Handy–Bessis bounds for the potential −15x on 0 < x < 1

A particle is held in 0 < x < 1 by hard walls, where ψ = 0. It has H = p² + V, with V = −15x and ħ = 2m = 1. Bound the lowest level, E₀.

Bounds, including derived ones, are rounded outwards (lower ones down, upper ones up). Widths come from the printed numbers.

The lowest state has no node, so μₜ = ∫xᵗψ dx are the moments of a positive measure. For a test function h, (H − E)h = R with
  R = −h″ + (−15x − E)h.
At E = E₀, ∫Rψ dx = −σ₋h(0) − σ₊h(1), where σ₋ = |ψ′| at x = 0 and σ₊ = |ψ′| at x = 1. Taking h = xᵗ gives
  −15μₜ₊₁ − Eμₜ − t(t − 1)μₜ₋₂ + σ₋δₜ₀ + σ₊ = 0
With μ₀ = 1, in terms of E, μ₁ and μ₂,
  σ₊ = Eμ₁ + 15μ₂
  σ₋ = E + 15μ₁ − Eμ₁ − 15μ₂
  μ₃ = (−2 + Eμ₁ + 15μ₂ − Eμ₂)/15
  μ₄ = (2E − 90μ₁ + 15Eμ₁ − E²μ₁ + 225μ₂ − 15Eμ₂ + E²μ₂)/225

Their Hankel matrix must be positive, also when weighted by x − x². For instance,
  μ₁μ₃ − μ₂² = (−2μ₁ + Eμ₁² + 15μ₁μ₂ − Eμ₁μ₂ − 15μ₂²)/15 ≥ 0
  μ₂μ₄ − μ₃² = (−4 + 4Eμ₁ + 60μ₂ − 2Eμ₂ − E²μ₁² − 90μ₁μ₂ − 15Eμ₁μ₂ + E²μ₁μ₂ + 15Eμ₂²)/225 ≥ 0
Where that fails, some h has R > 0 and is not negative at a wall, which the integral above forbids at E₀. At E = 0,
  h = −x³ − 0.4x² + 1.4x + 0.004
  h″ = −6x − 0.8
  R = 15x⁴ + 6x³ − 21x² + 5.94x + 0.8
R is positive for 0 < x < 1, with minimum 0.044 at x ≈ 0.596. As h > 0 too, the local energy E + R/h exceeds E, and E₀ > 0 (Barta).
At E = 1.9,
  h = x⁵ − 1.8x⁴ + 0.3x³ − 0.14x² + 0.64x + 0.0003
  h″ = 20x³ − 21.6x² + 1.8x − 0.28
  R = −15x⁶ + 25.1x⁵ − 1.08x⁴ − 18.47x³ + 12.266x² − 3.0205x + 0.27943
R is positive for 0 < x < 1, with minimum 0.0042 at x ≈ 0.573. Also h > 0, so E₀ > 1.9.
At E = 2.3,
  h = −x⁵ + 1.67x⁴ − 0.06x³ − 0.02x² − 0.59x + 0.0001
  h″ = −20x³ + 20.04x² − 0.36x − 0.04
  R = 15x⁶ − 22.75x⁵ − 2.941x⁴ + 20.438x³ − 11.144x² + 1.7155x + 0.03977
R is positive for 0 < x < 1, with minimum 0.0015 at x ≈ 0.441. Here h(0) = 0.0001 and h(1) = 0.0001, and h changes sign at x ≈ 1.69×10⁻⁴ and just inside the wall. Kept only where h < 0, so that hR < 0, the test function is a trial state of energy below E, so E₀ < 2.3.
The table has the best bounds found as more moments are used, each with an exactly checked h. Diagonalization guides the search for E. The interval's width is relative to the first excitation energy, E₁ − E₀ ≈ 29.9.

moments up to | matrix size | E₀ | width | seconds
x² | 2 | ≥ −16 | — | 0.03
x⁴ | 3 | ≥ 0.3 | — | 0.02
x⁶ | 4 | [1.98, 2.25] | 0.0090 | 0.04
x⁸ | 5 | [2.098, 2.138] | 0.0013 | 0.05
x¹⁰ | 6 | [2.1232, 2.1249] | 5.7×10⁻⁵ | 0.04
x¹² | 7 | [2.123821, 2.123840] | 6.4×10⁻⁷ | 0.06
x¹⁴ | 8 | [2.1238325, 2.1238328] | 1.0×10⁻⁸ | 0.08

With moments up to x⁶: without the matrix weighted by x − x², only E₀ ≥ −2.4 is found.

Let E* be the lowest level for V = −7.5x. With test functions h,
  R = −h″ + (−7.5x − E)h
  −7.5μₜ₊₁ − Eμₜ − t(t − 1)μₜ₋₂ + σ₋δₜ₀ + σ₊ = 0
  σ₊ = Eμ₁ + 7.5μ₂
  σ₋ = E + 7.5μ₁ − Eμ₁ − 7.5μ₂
  μ₃ = (−4 + 2Eμ₁ + 15μ₂ − 2Eμ₂)/15
At E = 3,
  h = −x³ − 30x² + 30x + 1.2
  h″ = −6x − 60
  R = 7.5x⁴ + 228x³ − 135x² − 93x + 56.4
R is positive for 0 < x < 1, with minimum 2.2 at x ≈ 0.604. Also h > 0, so E* > 3.
At E = 6.2,
  h = −x⁵ + 0.8x⁴ + 1.65x³ − 0.2x² − 1.25x + 0.0004
  h″ = −20x³ + 9.6x² + 9.9x − 0.4
  R = 7.5x⁶ + 0.2x⁵ − 17.335x⁴ + 11.27x³ + 1.015x² − 2.153x + 0.39752
R is positive for 0 < x < 1, with minimum 0.0046 at x ≈ 0.733. Here h(0) = 0.0004 and h(1) = 0.0004, and h changes sign at x ≈ 3.20×10⁻⁴ and just inside the wall, so E* < 6.2.
Moments up to x¹⁴ put E* in [6.0579535, 6.0579536], and E* − E₀ in [3.9341207, 3.9341211].